XY network of six spins with a staggered mode

With Pauli matrices X, Y, Z, and no cut-off on the quanta, whose energy is the unit,
H = h + a†a + gV(a + a†), g = 0.4,
h = 0.5(X₁ + X₂ + X₃ + X₄ + X₅ + X₆) + X₁X₂ + Y₁Y₂ + X₂X₃ + Y₂Y₃ + X₂X₄ + Y₂Y₄ + X₂X₆ + Y₂Y₆ + X₃X₄ + Y₃Y₄ + X₃X₅ + Y₃Y₅ + X₄X₅ + Y₄Y₅ + X₄X₆ + Y₄Y₆ + X₅X₆ + Y₅Y₆,
V = X₁ − X₂ + X₃ + X₄ − X₅ + X₆.
Enclose the lowest energy E.

Bounds are rounded outwards (lower ones down, upper ones up). Gaps come from the printed numbers.

h has the lowest level −7.506. With |A|² = A†A, dropping |a + gV|² leaves h − 0.16V² ≥ −12.519, where
V² = 6 − 2(X₁X₂ − X₁X₃ − X₁X₄ + X₁X₅ − X₁X₆ + X₂X₃ + X₂X₄ − X₂X₅ + X₂X₆ − X₃X₄ + X₃X₅ − X₃X₆ + X₄X₅ − X₄X₆ + X₅X₆).
The bound ignores the commutators
C = [h, V] = 2i(Y₁Z₂ − Z₁Y₂ − Y₂Z₃ + Z₂Y₃ − Y₂Z₄ + Z₂Y₄ − Y₂Z₆ + Z₂Y₆ − Y₃Z₄ − Z₃Y₄ + Y₃Z₅ − Z₃Y₅ + Y₄Z₅ − Z₄Y₅ − Y₄Z₆ − Z₄Y₆ − Y₅Z₆ + Z₅Y₆),
D = [V, C] = −8(Y₁Y₂ + Z₁Z₂ + Y₂Y₃ + Z₂Z₃ + Y₂Y₄ + Z₂Z₄ + Y₂Y₆ + Z₂Z₆ + Y₃Y₄ − Z₃Z₄ + Y₃Y₅ + Z₃Z₅ + Y₄Y₅ + Z₄Z₅ + Y₄Y₆ − Z₄Z₆ + Y₅Y₆ + Z₅Z₆),
C†C = 72 − 8(X₁X₂ − Y₁Y₃ − Z₁Z₃ − Y₁Y₄ − Z₁Z₄ − Y₁Y₆ − Z₁Z₆ + X₂X₃ − Y₂Y₃ + Z₂Z₃ + X₂X₄ + X₂X₆ − Y₂Y₆ + Z₂Z₆ − X₃X₄ + X₃X₅ − Y₃Y₅ + Z₃Z₅ + X₄X₅ − X₄X₆ + X₅X₆ − Y₅Y₆ + Z₅Z₆) + 16(Y₂Y₄ − Z₂Z₄ + Y₃Y₄ + Z₃Z₄ + Y₄Y₅ − Z₄Z₅ + Y₄Y₆ + Z₄Z₆) + 24(Y₂Y₅ + Z₂Z₅ + Y₃Y₆ + Z₃Z₆) − 8(Y₁Z₂Y₃Z₄ + Y₁Z₂Z₃Y₄ − Z₁Y₂Y₃Z₄ − Z₁Y₂Z₃Y₄ − Y₁Z₂Y₃Z₅ + Y₁Z₂Z₃Y₅ + Z₁Y₂Y₃Z₅ − Z₁Y₂Z₃Y₅ − Y₁Z₂Y₄Z₅ + Y₁Z₂Z₄Y₅ + Z₁Y₂Y₄Z₅ − Z₁Y₂Z₄Y₅ + Y₁Z₂Y₄Z₆ + Y₁Z₂Z₄Y₆ − Z₁Y₂Y₄Z₆ − Z₁Y₂Z₄Y₆ + Y₁Z₂Y₅Z₆ − Y₁Z₂Z₅Y₆ − Z₁Y₂Y₅Z₆ + Z₁Y₂Z₅Y₆ + Y₂Y₃Z₄Z₅ + Y₂Z₃Y₄Z₅ + Z₂Y₃Z₄Y₅ + Z₂Z₃Y₄Y₅ − Y₂Y₃Z₄Z₆ − Y₂Z₃Z₄Y₆ + Z₂Y₃Y₄Z₆ + Z₂Z₃Y₄Y₆ + Y₂Y₃Z₅Z₆ + Y₂Z₃Z₅Y₆ + Z₂Y₃Y₅Z₆ + Z₂Z₃Y₅Y₆ + Y₂Y₄Z₅Z₆ + Y₂Z₄Z₅Y₆ + Z₂Y₄Y₅Z₆ + Z₂Z₄Y₅Y₆ + Y₃Y₄Z₅Z₆ − Y₃Z₄Y₅Z₆ + Z₃Y₄Z₅Y₆ − Z₃Z₄Y₅Y₆) + 16(Y₂Z₃Z₄Y₅ + Z₂Y₃Y₄Z₅ + Y₂Z₃Y₄Z₆ − Z₂Y₃Z₄Y₆ + Y₂Z₃Y₅Z₆ + Z₂Y₃Z₅Y₆ + Y₂Z₄Y₅Z₆ + Z₂Y₄Z₅Y₆ − Y₃Z₄Z₅Y₆ + Z₃Y₄Y₅Z₆).

Eigenstates have ⟨[H, Va]⟩ = ⟨(C − V)a − gV²⟩ = 0. Adding cg times this and its adjoint turns the square into |a + g(1 − c)V − gcC|², and leaves h − g²[(1 + c²)V² − c(1 − c)D + c²C†C]. Its lowest level, a lower bound on E for any c, is at least −12.455 at c = 0.02, −12.435 at 0.03, −12.414 at 0.05, −12.491 at 0.1 and −12.758 at 0.15 (near the best of eleven values tried, 20 ms in all). For c = 0.05 the operator is
h − 0.1604V² + 0.0076D − 0.0004C†C.

The adiabatic bound works with the coordinate q = (a + a†)/2 instead. The zero-point energy of an oscillator of frequency κ gives a†a ≥ (1 − κ²)q² − (1 − κ)/2, and what is left can be minimized at each q. The lowest level of h + 0.8qV is concave in q, so it lies above its chords, and its slope is at most 4.8 in size. At q = −2.8, −2.4, …, 2.8 it is at least −18.019, −16.153, −14.3, −12.464, −10.655, −8.924, −7.863, −7.506, −9.09, −10.814, −12.601, −14.423, −16.267, −18.126, −19.995. With κ = 0.05 the worst piece is −6.972 − 4.6475q + 0.9975q² − 0.475, at q ≈ 2.330, so E ≥ −12.861. A finer and wider grid gives −12.859 at κ = 0.05, and a coherent state at q = 2.3 gives E ≤ −12.369.

Ritz gives −9.073 with 1 quantum, −10.071 with 2, −11.247 with 4, −12.168 with 8 and −12.37849 with 16. From below, E ≥ x if every 64×64 pivot Fₙ = h + n − x − (n + 1)g²VFₙ₊₁⁻¹V is positive, where a completed square shows Fₙ ≥ n/2 for large n. With that and Ritz at 45 quanta, E is in [−12.3789601, −12.3789600] (0.2 s). Relative to the shift from h's level (≈ 4.87) the gaps are 2.9% (square), 0.72% (commutator) and 9.9% (adiabatic).

uncertified means | h | V² | D | C†C
lowest level at c = 0 | −7.12 | 33.76 | 24.20 | 134.50
at c = 0.05 | −7.02 | 34.28 | 21.18 | 137.93
Ritz state, with ⟨a†a⟩ ≈ 5.4 | −6.96 | 34.53 | 19.69 | 141.55

As g varies, with the lower bounds on the left:
g | square | commutator (c) | adiabatic (κ) | E | coherent state
0.1 | −7.775 | −7.752 (0.1) | −8.055 (0.55) | [−7.736, −7.735] | −7.725
0.2 | −8.638 | −8.572 (0.1) | −8.965 (0.2) | [−8.534, −8.533] | −8.516
0.3 | −10.201 | −10.112 (0.05) | −10.530 (0.1) | [−10.064, −10.063] | −10.050
0.4 | −12.519 | −12.414 (0.05) | −12.859 (0.05) | [−12.379, −12.378] | −12.369
0.6 | −19.442 | −19.351 (0.03) | −19.825 (0) | [−19.328, −19.327] | −19.320
0.8 | −29.363 | −29.292 (0.02) | −29.775 (0) | [−29.277, −29.276] | −29.273